A one-dimensional atom A₂B₂C with contact forces

The real line holds two bosons A of mass 1 and charge −1, two bosons B of mass 1 and charge 1 and a fixed centre C of charge −1. H = Σpᵢ²/2mᵢ + Σgᵢⱼδ(xᵢ − xⱼ) over ten pairs (ħ = 1), with the charges' products g(AA) = 1, g(AB) = −1, g(AC) = 1, g(BB) = 1 and g(BC) = −1. Is A₂B₂C stable, and where is the bottom E of its spectrum?

Decimal bounds are rounded outwards (lower ones down, upper ones up). Percentages come from the printed bounds.

A pair of reduced mass μ has the cusp exp(−κ|x|), with κ = −μg: κ(AA) = −1 × 1/2 = −1/2, κ(AB) = 1 × 1/2 = 1/2, κ(AC) = −1 × 1 = −1, κ(BB) = −1 × 1/2 = −1/2 and κ(BC) = 1 × 1 = 1. So AB is bound at −½ × 1/2 × 1 = −1/4 and BC is bound at −½ × 1 × 1 = −1/2.

Share each particle's kinetic energy equally among its attractive pairs (two for A, three for B), which then have reduced masses μ(AB) = 6/5 and μ(BC) = 3. Dropping the AA, AC and BB repulsion leaves E ≥ −Σμg²/2 = −27/5 = −5.4000.

Barta: E is at least the least Hψ/ψ of any positive ψ. The product ψ of the ten cusps cancels every δ, and decays in each gap at the rate a = Σκ of the pairs spanning it. With vᵢ = −∂ᵢ ln ψ/mᵢ, the 16 orderings up to reflection have
ordering | a | v | Hψ/ψ = −Σ½mv²
AABBC | −1/2, 0, −1/2, 0 | 1/2, −1/2, 1/2, −1/2, 0 | −1/2
AABCB | −1/2, 0, −1/2, 3/2 | 1/2, −1/2, 1/2, 0, 3/2 | −3/2
AACBB | −1/2, 0, 4, 3/2 | 1/2, −1/2, 0, 5/2, 3/2 | −9/2
ABABC | −1/2, 0, −1/2, 0 | 1/2, −1/2, 1/2, −1/2, 0 | −1/2
ABACB | −1/2, 0, −1/2, 3/2 | 1/2, −1/2, 1/2, 0, 3/2 | −3/2
ABBAC | −1/2, 0, 3/2, 0 | 1/2, −1/2, −3/2, 3/2, 0 | −5/2
ABBCA | −1/2, 0, 3/2, −1/2 | 1/2, −1/2, −3/2, 0, −1/2 | −3/2
ABCAB | −1/2, 0, 0, 3/2 | 1/2, −1/2, 0, −3/2, 3/2 | −5/2
ABCBA | −1/2, 0, 0, −1/2 | 1/2, −1/2, 0, 1/2, −1/2 | −1/2
ACABB | −1/2, 3/2, 4, 3/2 | 1/2, 0, −5/2, 5/2, 3/2 | −15/2
ACBAB | −1/2, 3/2, 0, 3/2 | 1/2, 0, 3/2, −3/2, 3/2 | −7/2
BAABC | 3/2, 0, −1/2, 0 | −3/2, 3/2, 1/2, −1/2, 0 | −5/2
BAACB | 3/2, 0, −1/2, 3/2 | −3/2, 3/2, 1/2, 0, 3/2 | −7/2
BABAC | 3/2, 0, 3/2, 0 | −3/2, 3/2, −3/2, 3/2, 0 | −9/2
BACAB | 3/2, 0, 0, 3/2 | −3/2, 3/2, 0, −3/2, 3/2 | −9/2
BBAAC | 3/2, 4, 3/2, 0 | −3/2, −5/2, 5/2, 3/2, 0 | −17/2
The least value, in BBAAC, proves E ≥ −17/2 = −8.5000. The rate between A and AB₂C is −1/2, so ψ is not normalizable and is no trial state.

The v need not be a gradient. Squaring ∂ᵢ + mᵢvᵢ proves E ≥ −max Σ½mv² whenever the separation speeds of two neighbours, before and after their exchange, add up to at least −2g: −2 for AA, 2 for AB, −2 for AC, −2 for BB and 2 for BC. The centre C keeps v = 0. The optimum rounds to this, with v reversed and negated in mirror images.
ordering | v | Σ½mv²
AABBC | −0.61, −1.49, 0.28, −0.69, 0 | 1.57335
AABCB | −0.28, −1.13, −0.37, 0, 1.34 | 1.6439
AACBB | 0.04, −0.06, 0, 1.65, 0.72 | 1.62305
ABABC | −1.36, −0.78, −0.53, −0.67, 0 | 1.5939
ABACB | −0.72, −0.35, 0.91, 0, 1.35 | 1.64575
ABBAC | −0.84, 0.17, −0.78, 1.38, 0 | 1.62365
ABBCA | −1.4, −0.18, −1.18, 0, 0 | 1.6924
ABCAB | −1.02, −0.86, 0, −0.9, 0.9 | 1.7
ABCBA | −1.02, −0.82, 0, 0.82, 1.02 | 1.7128
ACABB | 0, 0, −1.39, 1.19, 0.19 | 1.69215
ACBAB | 0, 0, 1.14, 0.56, 1.34 | 1.7044
BAABC | −1.39, 0.07, −0.88, −0.65, 0 | 1.56695
BAACB | −0.89, 0.77, 0.08, 0, 1.37 | 1.63415
BABAC | −1.05, −0.03, −0.39, 1.4, 0 | 1.60775
BACAB | −0.92, 0.92, 0, −0.92, 0.92 | 1.6928
BBAAC | −0.39, −1.2, 1.19, 0.36, 0 | 1.5689
In ABCAB, for instance, AB has 0.16 + 1.84 = 2 with BACAB, BC has 0.86 + 1.14 = 2 with ACBAB, CA has −0.9 − 0.91 = −1.81 with ABACB and AB has 1.8 + 0.2 = 2 with ABCBA. Hence E ≥ −1.7128.

For an upper bound, let the rate in a gap depend freely on the two groups that it separates: a = 0.41 for A–AB₂C, 1.3 for B–A₂BC, 1.3 for C–A₂B₂, 1.1 for A₂–B₂C, 0.88 for AB–ABC, 2.1 for AC–AB₂, 3.2 for B₂–A₂C and 0.76 for BC–A₂B.
ordering | probability, rounded to sum to 1 | v | Σ½mv² | contacts Σga
AABBC | 0.0898 | −0.41, −0.69, 0.34, −0.54, 0 | 0.5257 | 0.41 − 1.1 + 0.76 − 1.3 = −1.23
AABCB | 0.0898 | −0.41, −0.69, 0.34, 0, 1.3 | 1.225 | 0.41 − 1.1 − 0.76 − 1.3 = −2.75
AACBB | 0.0213 | −0.41, −0.69, 0, 1.9, 1.3 | 2.972 | 0.41 + 1.1 − 3.2 + 1.3 = −0.39
ABABC | 0.1123 | −0.41, −0.47, 0.12, −0.54, 0 | 0.3475 | −0.41 − 0.88 − 0.76 − 1.3 = −3.35
ABACB | 0.1123 | −0.41, −0.47, 0.12, 0, 1.3 | 1.047 | −0.41 − 0.88 + 0.76 − 1.3 = −1.83
ABBAC | 0.0406 | −0.41, −0.47, −1.22, 0.8, 0 | 1.259 | −0.41 + 0.88 − 2.1 + 1.3 = −0.33
ABBCA | 0.1289 | −0.41, −0.47, −1.22, 0, 0.41 | 1.023 | −0.41 + 0.88 − 2.1 + 0.41 = −1.22
ABCAB | 0.0970 | −0.41, −0.47, 0, −0.42, 1.3 | 1.128 | −0.41 − 0.88 + 0.88 − 1.3 = −1.71
ABCBA | 0.1538 | −0.41, −0.47, 0, 0.47, 0.41 | 0.3890 | −0.41 − 0.88 − 0.88 − 0.41 = −2.58
ACABB | 0.0112 | −0.41, 0, −1.1, 1.9, 1.3 | 3.339 | 0.41 + 2.1 − 3.2 + 1.3 = 0.61
ACBAB | 0.0406 | −0.41, 0, 1.22, −0.42, 1.3 | 1.761 | 0.41 − 2.1 − 0.88 − 1.3 = −3.87
BAABC | 0.0354 | −1.3, 0.42, 0.12, −0.54, 0 | 1.086 | −1.3 + 0.88 − 0.76 − 1.3 = −2.48
BAACB | 0.0354 | −1.3, 0.42, 0.12, 0, 1.3 | 1.785 | −1.3 + 0.88 + 0.76 − 1.3 = −0.96
BABAC | 0.0128 | −1.3, 0.42, −1.22, 0.8, 0 | 1.997 | −1.3 − 0.88 − 2.1 + 1.3 = −2.98
BACAB | 0.0153 | −1.3, 0.42, 0, −0.42, 1.3 | 1.866 | −1.3 + 0.88 + 0.88 − 1.3 = −0.84
BBAAC | 0.0035 | −1.3, −1.9, 1.1, 0.8, 0 | 3.575 | 1.3 − 3.2 + 2.1 + 1.3 = 1.5
The unrounded entries give E ≤ −0.9919, and sums of 3, 8 and 24 such functions, with identical particles told apart and then symmetrized, give −1.0457, −1.0742 and −1.1115 (3.5 s).

Against E ≤ −1.1115, relative gaps are 386% for shared kinetic energy, 665% for Barta and 53% for the unrounded v, whose bound is −1.6984 (40 ms). Dropping the AA repulsion lowers that to −1.830. Dropping the AC repulsion lowers that to −1.974. Dropping the BB repulsion lowers that to −2.120.

The same bound on the fragments gives thresholds of at least −1.2448 for A + AB₂C, at least −1.0263 for AB + ABC, at least −1.0001 for B + A₂BC, at least −0.9445 for BC + A₂B, at least −0.7871 for C + A₂B₂, at least −0.6945 for A₂ + B₂C, at least −0.4445 for AC + AB₂ and 0 for B₂ + A₂C. The upper bound is not below the value for A + AB₂C, so stability is left open.